Flux 0 or π in the spinless t–V model on the diamond chain

Spinless fermions move on an infinite one-dimensional lattice with sites A, B and C in each cell. Each cell's bonds, with the far end's cell offset in brackets, are A–B, A–C, B–A(1), C–A(1). Coordination numbers are 4 for A, and 2 for B and C.

  H = Σ_bonds [−t T_ij + V n_i n_j],

with T_ij = c†_i c_j + h.c. and n_i = c†_i c_i. Here t = 1 and V = 6. In a second model t has the opposite sign on A–C, in every cell. Which has the lower ground-state energy per site e, at n = 1/6, 1/3, 1/2, 2/3 and 5/6 fermions per site?

Bounds are rounded outwards (lower ones down, upper ones up). Gaps come from the printed numbers.

Only the product of signs around a ring matters. The mean diagonal element of the k-th power of the matrix −t_ij sums closed walks of k steps. For k = 2 to 6 it is 8/3, 0, 16, 0 and 320/3 in the first model, and 8/3, 0, 32/3, 0 and 128/3 in the second, so rings of four sites tell them apart.

Lower bounds come from Anderson's argument. In a symmetry-averaged state equivalent terms have equal means, so one cell of H − μ Σ n_i has the same mean as any cluster operator h with the same total coefficient for each type of term. That mean is at least the lowest level of h over all particle numbers. The equivalent sites are B ~ C. In the second model the symmetries may change signs of c, so within a type a hopping on a reversed bond counts with a minus sign. The coefficients are optimized on the sites A0 B0 C0 A1 B1 C1, and then on A0 B0 C0 A1 B1 C1 A2 B2 C2 A3 B3 C3 A4, in 2 s a point. Sites are named by position, so B1 is site B of cell 1. Upper bounds are from matrix-product states of bond dimension up to 56. The gap between the two is given relative to the energy that the upper bound gains over uncorrelated sites, filled at random.

For the first model at n = 1/2, with sites numbered from 1 as listed, the coefficients on six sites, at μ = 1.01, round to
  h = −0.77(T_12 + T_13)/2 − 1.84(T_24 + T_34)/2 − 1.39(T_45 + T_46)/2 + 7.33(n_1 n_2 + n_1 n_3)/2 + 9.01(n_2 n_4 + n_3 n_4)/2 + 7.66(n_4 n_5 + n_4 n_6)/2 − 0.52 n_1 − 0.49 n_4 − 1.79(n_2 + n_3)/2 − 0.23(n_5 + n_6)/2.
With 0, 1, 2, … fermions the lowest levels are about 0.00, −2.300, −2.299, −2.270, −2.299, 4.53, 20.97. The proved minimum gives e ≥ [−2.2996 + 1.01 × 1.5]/3 ≥ −0.2616. A separate certificate, not shown, has less rounded coefficients, and its own minimum over all particle numbers gives −0.2614.

For the second, the coefficients on six sites, at μ = 0.94, round to
  h = −0.43 T_12 + 0.43 T_13 − 0.99 T_24 − 0.99 T_34 − 0.58 T_45 + 0.58 T_46 + 4.04 n_1 n_2 + 4.04 n_1 n_3 + 4.97 n_2 n_4 + 4.97 n_3 n_4 + 2.99 n_4 n_5 + 2.99 n_4 n_6 − 0.27 n_1 − 0.67 n_4 − 0.45 n_2 − 0.45 n_3 − 0.49 n_5 − 0.49 n_6.
The levels are about 0.00, −2.191, −2.201, −2.156, −2.204, 5.60, 21.18. The proved minimum gives e ≥ [−2.2044 + 0.94 × 1.5]/3 = −0.2648. A separate certificate with less rounded coefficients gives −0.2639.

The table's other lower bounds, including all those on 13 sites, come from separate certificates that are not shown. Unless stated otherwise, what follows uses the better lower bound in each row.
n | model | lower bound, 6 sites | lower bound, 13 sites | upper bound | uncorrelated sites | gap
1/6 | first | −0.4715 | −0.4142 | −0.4037 | 0.2222 | 1.7%
1/6 | second | −0.3334 | −0.3334 | −0.3333 | 0.2222 | 0.018%
1/3 | first | −0.4255 | −0.3810 | −0.3355 | 0.8889 | 3.7%
1/3 | second | −0.4090 | −0.3762 | −0.3719 | 0.8889 | 0.34%
1/2 | first | −0.2614 | −0.2301 | −0.1220 | 2.0000 | 5.1%
1/2 | second | −0.2639 | −0.2301 | −0.2027 | 2.0000 | 1.2%
2/3 | first | −0.0737 | −0.0730 | −0.0729 | 3.5556 | 0.0028%
2/3 | second | −0.0737 | −0.0736 | −0.0735 | 3.5556 | 0.0028%
5/6 | first | 3.8944 | 3.9155 | 3.9176 | 5.5556 | 0.13%
5/6 | second | 3.9458 | 3.9458 | 3.9460 | 5.5556 | 0.012%

The second energy minus the first lies, at
  n = 1/6: between −0.3334 + 0.4037 = 0.0703 and −0.3333 + 0.4142 = 0.0809, so the first model is lower.
  n = 1/3: between −0.3762 + 0.3355 = −0.0407 and −0.3719 + 0.3810 = 0.0091, so these bounds do not decide. The trial energies differ by −0.0364.
  n = 1/2: between −0.2301 + 0.1220 = −0.1081 and −0.2027 + 0.2301 = 0.0274, so these bounds do not decide. The trial energies differ by −0.0807.
  n = 2/3: between −0.0736 + 0.0729 = −0.0007 and −0.0735 + 0.0730 = −0.0005, so the second model is lower.
  n = 5/6: between 3.9458 − 3.9176 = 0.0282 and 3.9460 − 3.9155 = 0.0305, so the first model is lower.
The 6-site bounds already decide n = 1/6 and 5/6. By continuity the two energies cross between n = 1/6 and 2/3, and between n = 2/3 and 5/6.